A local average in the hard-core lattice gas on a three-dimensional net with coordination 4 and 6

The infinite net has sites A, B and C in each cell (x,y,z). The bonds are A–B, A–B(0,0,−1), A–C, A–C(0,1,0), A–C(0,0,−1), A–C(0,1,−1), B–C(1,0,0), B–C(1,0,−1) and their translates, where a bare letter means cell 0. Each site holds n = 0 or 1 particles. The Boltzmann weight has a factor (1 − nᵢnⱼ) for each bond and (1/2)^nᵢ for each site. Bound ⟨nᵢ⟩ on site A, averaged over the lattice's symmetries, in any periodic Gibbs state.

Bounds are rounded outwards (lower ones down, upper ones up), and the gaps between them come from the printed numbers.

Averaging over lattice symmetries keeps a state Gibbs. In a Gibbs state any finite set of free sites has Boltzmann probabilities given its boundary (the Dobrushin–Lanford–Ruelle equations), but the boundary's distribution is unknown. So any quantity's average lies between its least and greatest conditional mean, and terms that average to zero by symmetry may be added to it first. The tables give these conditional means, with one boundary state for each distinct row of means, and in each ⟨X⟩ is the wanted average. Boundary states that break an exclusion, or leave the free sites no allowed state, cannot occur and are left out.

Let site 0 = A be free, with the boundary 1 = B, 2 = B(0,0,−1), 3 = C, 4 = C(0,1,0), 5 = C(0,0,−1), 6 = C(0,1,−1). Take X = n₀ and Y = (n₃ + n₄ + n₅ + n₆)/4. By symmetry ⟨X⟩ = ⟨Y⟩.
boundary | odds 0:1 | X | Y | X − (X − Y) | X − (1/4)(X − Y)
000000 | 2:1 | 1/3 | 0 | 0 | 1/4
000001 | 1:0 | 0 | 1/4 | 0.250 | 0.063
000011 | 1:0 | 0 | 1/2 | 0.500 | 0.125
000111 | 1:0 | 0 | 3/4 | 0.750 | 0.188
001111 | 1:0 | 0 | 1 | 1.000 | 1/4
010000 | 1:0 | 0 | 0 | 0 | 0
X − (X − Y) is least at 000000 and 010000, so ⟨X⟩ ≥ 0. X − (1/4)(X − Y) is greatest at 000000 and 001111, so ⟨X⟩ ≤ 1/4.

Using every such identity gives a linear program for the boundary states' probabilities. Each row below adds one set of free sites, which replaces any that it contains. Gaps are relative to |⟨nᵢ⟩|, which is 0.139 at the Monte Carlo estimate.
region added | unknowns | ⟨nᵢ⟩ ≥ | ⟨nᵢ⟩ ≤ | gap | time
each single site | 31 | 0.058 | 0.250 | 138% | 0.02 s
B(0,0,−1), A | 78 | 0.105 | 0.185 | 58% | 0.03 s
C(0,0,−1), A | 288 | 0.105 | 0.163 | 42% | 0.09 s
B(0,0,−1), A, B | 288 | 0.105 | 0.163 | 42% | 0.08 s
A, B, A(0,0,1) | 468 | 0.116 | 0.163 | 34% | 0.2 s
B(0,0,−1), A, B, A(0,0,1) | 762 | 0.116 | 0.161 | 32% | 0.9 s
B(0,0,−1), A, B, A(0,0,1), B(0,0,1) | 712 | 0.116 | 0.161 | 32% | 0.6 s

In row 4, the range is [0.000, 0.334] from one region and its own symmetries alone, [0.105, 0.215] with identities between single sites and [0.105, 0.181] with those between pairs. The largest shifts, in total variation, that each neighbour alone can cause in a site's distribution sum to as much as 6×1/3 = 2.00, so Dobrushin's criterion does not apply. With the weight (1/2)^(nᵢ) changed to w^(nᵢ), row 4 gives [0.081, 0.097] at w = 1/5, [0.096, 0.130] at w = 1/3, [0.109, 0.191] at w = 2/3 and [0.110, 0.210] at w = 4/5.